Young-diagram inequalities for an SU(3) strip with four sites and one square per cell

For each n ∈ ℤ, the sites aₙ, bₙ, cₙ and dₙ have three states (colours), P swaps two sites, and

H = Σₙ [P(aₙ, bₙ) + P(aₙ, cₙ) + P(aₙ, aₙ₊₁) + P(bₙ, dₙ) + P(cₙ, dₙ)].

Bound the ground-state energy per cell, e, in exact rationals.

Bounds and percentage ranges are rounded outwards (lower ends down, upper ends up), but values after ≈ are rounded to the nearest. The gap and percentages come from the printed bounds.

Averaged over n, let x = ⟨P(aₙ, bₙ) + P(aₙ, cₙ)⟩/2, y = ⟨P(aₙ, aₙ₊₁)⟩ and z = ⟨P(bₙ, dₙ) + P(cₙ, dₙ)⟩/2, so that e = 2x + y + 2z. A block here is two groups of sites, with one coupling inside each and one between them. The sum P(A) of all swaps in a group equals Σ(column − row) over the boxes of its Young diagram, which has at most three rows and is written by row lengths. The swaps across are P(A; B) = P(A ∪ B) − P(A) − P(B), and α⊗β → γ gives the diagrams of A, B and A ∪ B. A block's lowest level, averaged over its images under the lattice's symmetries, is a linear inequality on the means, and a linear program combines these.

Single bonds give x ≥ −1, y ≥ −1 and z ≥ −1, so e ≥ −2 − 1 − 2 = −5. Such blocks of three gain nothing in x, y and z alone.

Blocks of four sites:
- P(a₁, d₁; b₁, c₁) is least for [11]⊗[2] → [211], at −2 + 1 − 1 = −2, tied with [2]⊗[11] → [211] and [2]⊗[2] → [22], so x + z ≥ −1 (the last optimum had −2).
Then e = 2(x + z) + y ≥ −2 − 1 = −3. An optimal point is x = 0, y = −1, z = −1. Such blocks of five or six gain nothing in x, y and z alone.

All two-group blocks of up to six among nine consecutive sites (ordered a₁, b₁, c₁, d₁, a₂, …), with 18 unknowns, stay at −3.

From above, take products of antisymmetrized blocks. A swap is −1 inside one, and between blocks its mean is the chance of equal colours. Periods of 1, 2 and 3 cells were searched.
- Single sites, repeated every two cells: give colour 1 to a₁, d₁, b₂, c₂ and colour 2 to b₁, c₁, a₂, d₂. Then x = 0, y = 0 and z = 0, so e ≤ 0.
- Pairs, repeated every two cells: antisymmetrize a₁b₁ in colours {1, 2}, c₁d₁ in colours {1, 3}, a₂b₂ in colours {1, 3} and c₂d₂ in colours {1, 2}. Then x = (−2×1 + 2×1/4)/4 = −3/8, y = 1/4 and z = (−2×1 + 2×1/4)/4 = −3/8, so e ≤ −5/4 = −1.25.
- Up to three sites, repeated every three cells: antisymmetrize a₁a₂a₃ in a singlet, b₁c₁d₁ in a singlet, b₂c₂d₂ in a singlet and b₃c₃d₃ in a singlet. Then x = 1/3, y = (−2×1 + 1/3)/3 = −5/9 and z = −1, so e ≤ −17/9 ≈ −1.8889.

Numerically, weighted clusters of 9 sites certify e ≥ −2.610 (0.5 s for the best cluster tried), and a matrix-product state of bond dimension 32 certifies e ≤ −2.289 (3 s). The gap between the rational bounds −3 and −17/9 is 1.111, about 28% of the best upper bound's depth below the infinite-temperature energy of 5/3. By the numerical bounds, the rational lower bound's own error is 35 to 64% of that gap.

The matrix-product state has x = −0.297, y = −0.397 and z = −0.649 (uncertified). Its excess over −3, which includes its own error, is the sum of each inequality's slack times its multiplier:

inequality | slack | multiplier | product
x + z ≥ −1 | 0.054 | 2 | 0.108
y ≥ −1 | 0.603 | 1 | 0.603

These products, from the rounded means, add up to 0.711.

With coupling J on the z bonds, e = 2x + y + 2Jz. Other blocks then matter too:
- P(a₁, b₂, c₂, a₃; a₂) is least for [22]⊗[1] → [221], at −2 − 0 = −2, tied with [31]⊗[1] → [311], so x + y ≥ −1.
- P(b₁, c₁, a₂; a₁) is least for [21]⊗[1] → [211], at −2 − 0 = −2, so 2x + y ≥ −2.

J | optimal x, y, z | e ≥
0 to 1/2 | −1, 0, 0 | −2
1/2 to 4 | 0, −1, −1 | −1 − 2J